The 0–0 Franck–Condon factor for ¹⁹⁷Au¹⁶O → ¹⁹⁷Au¹⁶O⁺

In the photoionization of ¹⁹⁷Au¹⁶O, each electronic state has a vibrational Hamiltonian H = −B d²/dρ² + V on ρ = r/rₑ > 0, where r is the bond length and z = 1 − 1/ρ. In cm⁻¹, for the reduced mass 14.794 u, without rotation or electron spin:

¹⁹⁷Au¹⁶O (²Σ⁺): rₑ = 1.872 Å, B = 0.3252, V = 292700z² − 589000z³ − 26000z⁴ + 154000z⁵ + 7600000z⁶, fitted to B3LYP/def2-TZVPP energies from 1.67 to 2.26 Å.
¹⁹⁷Au¹⁶O⁺ (³Π): rₑ = 1.921 Å, B = 0.3088, V = 201800z² − 517000z³ − 212000z⁴ − 216000z⁵ + 7300000z⁶, fitted to B3LYP/def2-TZVPP energies from 1.73 to 2.33 Å.

Outside those ranges each V is only made to keep a single well. These rounded numbers define the problem. Use energy bounds to enclose q, the squared overlap in r of the two exact ground states. All claims are about this model, not about experiment.

Bounds, including any figure marked "at least", are rounded outwards (lower ones down, upper ones up), with Eckart's ε − L and α rounded up, and β − L down. Percentages, ratios and ⟨V⟩ (as ε less the kinetic energy) come from the printed numbers, but ε − L for several functions does not.

If a trial state has energy ε, and L ≤ E₀ and ε < β ≤ E₁, then Eckart's inequality limits its angle α from the ground state: sin²α ≤ (ε − L)/(β − L), in radians. A better L is Temple's, ε − σ²/(β − ε), where σ² is the energy variance. Kratzer's potential D(z − η)² supplies a first L, and β, through its levels D(1 − η)²(1 − g/n²), with g = D/B and n = v + ½ + √(g + ¼).

For ¹⁹⁷Au¹⁶O, V ≥ 175770(z − 0.0005)² − 0.11 (g = 540500) gives L = 238.5, and V ≥ 177000(z − 0.002)² − 2 gives β = 712.7. The state ρ^945.5 exp(−943ρ) has kinetic energy 0.3252·943²/1890 = 153.007 and ⟨V⟩ ≈ 154.278, so ε ≤ 307.285. Then sin²α ≤ 68.8/474.2, and α ≤ 0.391. Its energy variance is 307.3, so Temple's bound is L = 306.526, which gives sin²α ≤ 0.759/406.1 and α ≤ 0.0433. On a grid, uncertified, α = 0.0096.

For ¹⁹⁷Au¹⁶O⁺, V ≥ 80870(z − 0.0009)² − 0.11 (g = 261880) gives L = 157.4, and V ≥ 81900(z − 0.003)² − 2 gives β = 470.2. The state ρ^800.94 exp(−798ρ) has kinetic energy 0.3088·798²/1600.88 = 122.84 and ⟨V⟩ ≈ 124.87, so ε ≤ 247.71. Then sin²α ≤ 90.4/312.8, and α ≤ 0.568. Its energy variance is 391.4, so Temple's bound is L = 245.94, which gives sin²α ≤ 1.77/224.2 and α ≤ 0.0890. On a grid, uncertified, α = 0.014.

In r the trial states decay as exp(−503.73932r) and exp(−415.40864r), and peak at 1.8770 and 1.9281 Å. With I(n, k) = Γ(n)/kⁿ their overlap is

I(1747.44, 919.14796)/√(I(1892, 1007.47864)·I(1602.88, 830.81728)) ≈ 0.8527 ≈ cos 0.5496.

Angles between states obey the triangle inequality, so with Temple's bounds the exact states are 0.5496 ± 0.1323 apart, and 0.60 ≤ q ≤ 0.84. The table's later rows mix in neighbouring powers of ρ, equally on both sides, and θ is the angle between the two trial states.

functions | L from | ε − L of ¹⁹⁷Au¹⁶O | α of ¹⁹⁷Au¹⁶O | ε − L of ¹⁹⁷Au¹⁶O⁺ | α of ¹⁹⁷Au¹⁶O⁺ | θ | q | width/0.72974 | time
1 | Kratzer | 68.8 | 0.391 | 90.4 | 0.568 | 0.5496 | [0.00, 1.00] | 137% | –
1 | Temple | 0.759 | 0.0433 | 1.77 | 0.0890 | 0.5496 | [0.60, 0.84] | 33% | 7 ms
3 | Temple | 0.755 | 0.0432 | 1.75 | 0.0885 | 0.5495 | [0.60, 0.84] | 33% | 10 ms
5 | Temple | 0.00124 | 0.00175 | 0.00576 | 0.00509 | 0.547110 | [0.723, 0.736] | 1.8% | 10 ms
7 | Temple | 3.27×10⁻⁵ | 0.000284 | 0.000419 | 0.00138 | 0.547099 | [0.7278, 0.7309] | 0.42% | 20 ms
9 | Temple | 2.01×10⁻⁶ | 7.05×10⁻⁵ | 2.48×10⁻⁵ | 0.000334 | 0.5470993 | [0.72901, 0.72974] | 0.10% | 30 ms

Three functions gain almost nothing over one. From 1 to 9 functions the sum of Temple's two gaps shrinks 94000-fold, but that of the angles, which go as their square roots, only 330-fold. In the last row ¹⁹⁷Au¹⁶O⁺ contributes 83% of the total. Harmonic states exp(−a(r − rₑ)²/2), with a₁ = 270.723 and a₂ = 219.062 Å⁻² and centres 0.049 Å apart, would give q = [2√(a₁a₂)/(a₁ + a₂)]·exp(−0.049²a₁a₂/(a₁ + a₂)) ≈ 0.7436, too high by at least 0.013. Since q > ½, no other level of ¹⁹⁷Au¹⁶O⁺ can take a larger share than v = 0. The nine functions put the zero-point energies in [307.11810, 307.11811] and [247.43654, 247.43658], so it changes by an amount in [−59.68157, −59.68152] cm⁻¹.

Gaps and ratios use the printed bounds unless stated. Intermediate decimals and uncertified values are each rounded from full precision.